17 free fermions in a polyomino of 13 squares

A B · ·
C D E F
G H I J
K L M ·

A to M are unit squares. Spinless fermions fill the lowest 17 levels λₙ of the continuum −∇² in their union, which has hard walls. Bound each level and the total energy. How sharp is Yang's inequality?

Bounds are rounded outwards (lower ones down, upper ones up). Gaps and percentages come from the printed bounds.

With area 13, the Li–Yau bound on the sum is 2π×17²/13 ≥ 139.6. Cutting the region into rectangles, and freeing each side that isn't entirely wall, lowers every level. A rectangle's levels are π² times the sum of (half-waves/length)² along x and y:

piece | size | hard on | levels/π²
ABCDGHKL | 2×4 | left, bottom, top | (1/4)² + (1/4)² = 1/8; (1/4)² + (1/2)² = 5/16; (1/4)² + (3/4)² = 5/8; (3/4)² + (1/4)² = 5/8; (3/4)² + (1/2)² = 13/16; (1/4)² + 1 = 17/16; (3/4)² + (3/4)² = 9/8; (3/4)² + 1 = 25/16; (1/4)² + (5/4)² = 13/8; (5/4)² + (1/4)² = 13/8; too high: (5/4)² + (1/2)² = 29/16
EFIJ | 2×2 | right, top | (1/4)² + (1/4)² = 1/8; (1/4)² + (3/4)² = 5/8; (3/4)² + (1/4)² = 5/8; (3/4)² + (3/4)² = 9/8; (1/4)² + (5/4)² = 13/8; (5/4)² + (1/4)² = 13/8; too high: (3/4)² + (5/4)² = 17/8
M | 1×1 | right, bottom | (1/2)² + (1/2)² = 1/2; too high: (1/2)² + (3/2)² = 5/2

Hard partitions raise every level:

piece | size | levels/π²
AB | 2×1 | (1/2)² + 1 = 5/4; 1 + 1 = 2; too high: (3/2)² + 1 = 13/4
CDEGHIKLM | 3×3 | (1/3)² + (1/3)² = 2/9; (1/3)² + (2/3)² = 5/9; (2/3)² + (1/3)² = 5/9; (2/3)² + (2/3)² = 8/9; (1/3)² + 1 = 10/9; 1 + (1/3)² = 10/9; (2/3)² + 1 = 13/9; 1 + (2/3)² = 13/9; (1/3)² + (4/3)² = 17/9; (4/3)² + (1/3)² = 17/9; 1 + 1 = 2; (2/3)² + (4/3)² = 20/9; (4/3)² + (2/3)² = 20/9; too high: 1 + (4/3)² = 25/9
FJ | 1×2 | 1 + (1/2)² = 5/4; 1 + 1 = 2; too high: 1 + (3/2)² = 13/4

Crouzeix–Raviart levels μₙ on triangles of diameter at most h give 1/λₙ ≤ 1/μₙ + (0.1893h)² (Liu). This proves λ₂₂ ≥ 26, which lets the Lehmann–Goerisch method turn 21 piecewise polynomial Ritz functions into lower bounds. Level by level, there are four lower bounds and two upper ones:

n | ≥ cut | ≥ enclosing 4×4 box | ≥ Liu | ≥ Lehmann | ≤ Ritz | ≤ partitioned
1 | 1.23 | 1.23 | 1.74 | 1.75437 | 1.75439 | 2.20
2 | 1.23 | 3.08 | 3.80 | 3.83025 | 3.83026 | 5.49
3 | 3.08 | 3.08 | 4.23 | 4.25806 | 4.25808 | 5.49
4 | 4.93 | 4.93 | 6.54 | 6.58547 | 6.58548 | 8.78
5 | 6.16 | 6.16 | 6.96 | 7.01345 | 7.01346 | 10.97
6 | 6.16 | 6.16 | 8.46 | 8.56272 | 8.56275 | 10.97
7 | 6.16 | 8.01 | 10.56 | 10.66807 | 10.66810 | 12.34
8 | 6.16 | 8.01 | 11.07 | 11.18133 | 11.18138 | 12.34
9 | 8.01 | 10.48 | 11.56 | 11.71444 | 11.71450 | 14.26
10 | 10.48 | 10.48 | 12.64 | 12.79585 | 12.79591 | 14.26
11 | 11.10 | 11.10 | 14.79 | 15.00734 | 15.00744 | 18.65
12 | 11.10 | 12.33 | 15.33 | 15.55664 | 15.55676 | 18.65
13 | 15.42 | 12.33 | 16.92 | 17.17243 | 17.17290 | 19.74
14 | 16.03 | 15.42 | 17.03 | 17.28309 | 17.28355 | 19.74
15 | 16.03 | 15.42 | 19.35 | 19.73918 | 19.73922 | 19.74
16 | 16.03 | 16.03 | 19.62 | 20.00646 | 20.00767 | 21.94
17 | 16.03 | 16.03 | 20.57 | 20.95459 | 20.95582 | 21.94

Below, bracketing sums the cut and partitioned columns, and the finer Liu row and the last row sum theirs. The other rows are separate runs. Rows with a polynomial degree use Lehmann–Goerisch and Ritz, on meshes that are plain or graded towards the re-entrant corners. Liu's totals are compared with the last upper bound.

method | size | total ≥ | total ≤ | gap/upper | time
bracketing | 3 and 3 pieces | 155 | 238 | 35% | –
Liu, h = 0.50 | 296 edges | 167.5 | – | 18% | 60 ms
Liu, h = 0.13 | 4928 edges | 201.1 | – | 1.5% | 0.8 s
degree 2 | 89 functions | no bound, as Ritz value 21 is 29.52 | 220.2 | – | 9 ms
degree 3 | 211 functions | 193 | 206 | 6.3% | 30 ms
degree 3, graded | 415 functions | 195.9 | 204.8 | 4.3% | 60 ms
degree 5, graded | 1771 functions | 204.0837 | 204.0877 | 0.0020% | 0.2 s

In the plane, Yang's second inequality limits each level to three times the mean of those before it. For n = 2 to 17, the Ritz values make that at most 5.27, 8.38, 9.85, 12.4, 14.1, 16.1, 18.3, 20.2, 21.9, 23.6, 25.5, 27.3, 29.2, 30.8, 32.7, 34.4. It comes closest at n = 2, where Lehmann's bound is 73% of the limit.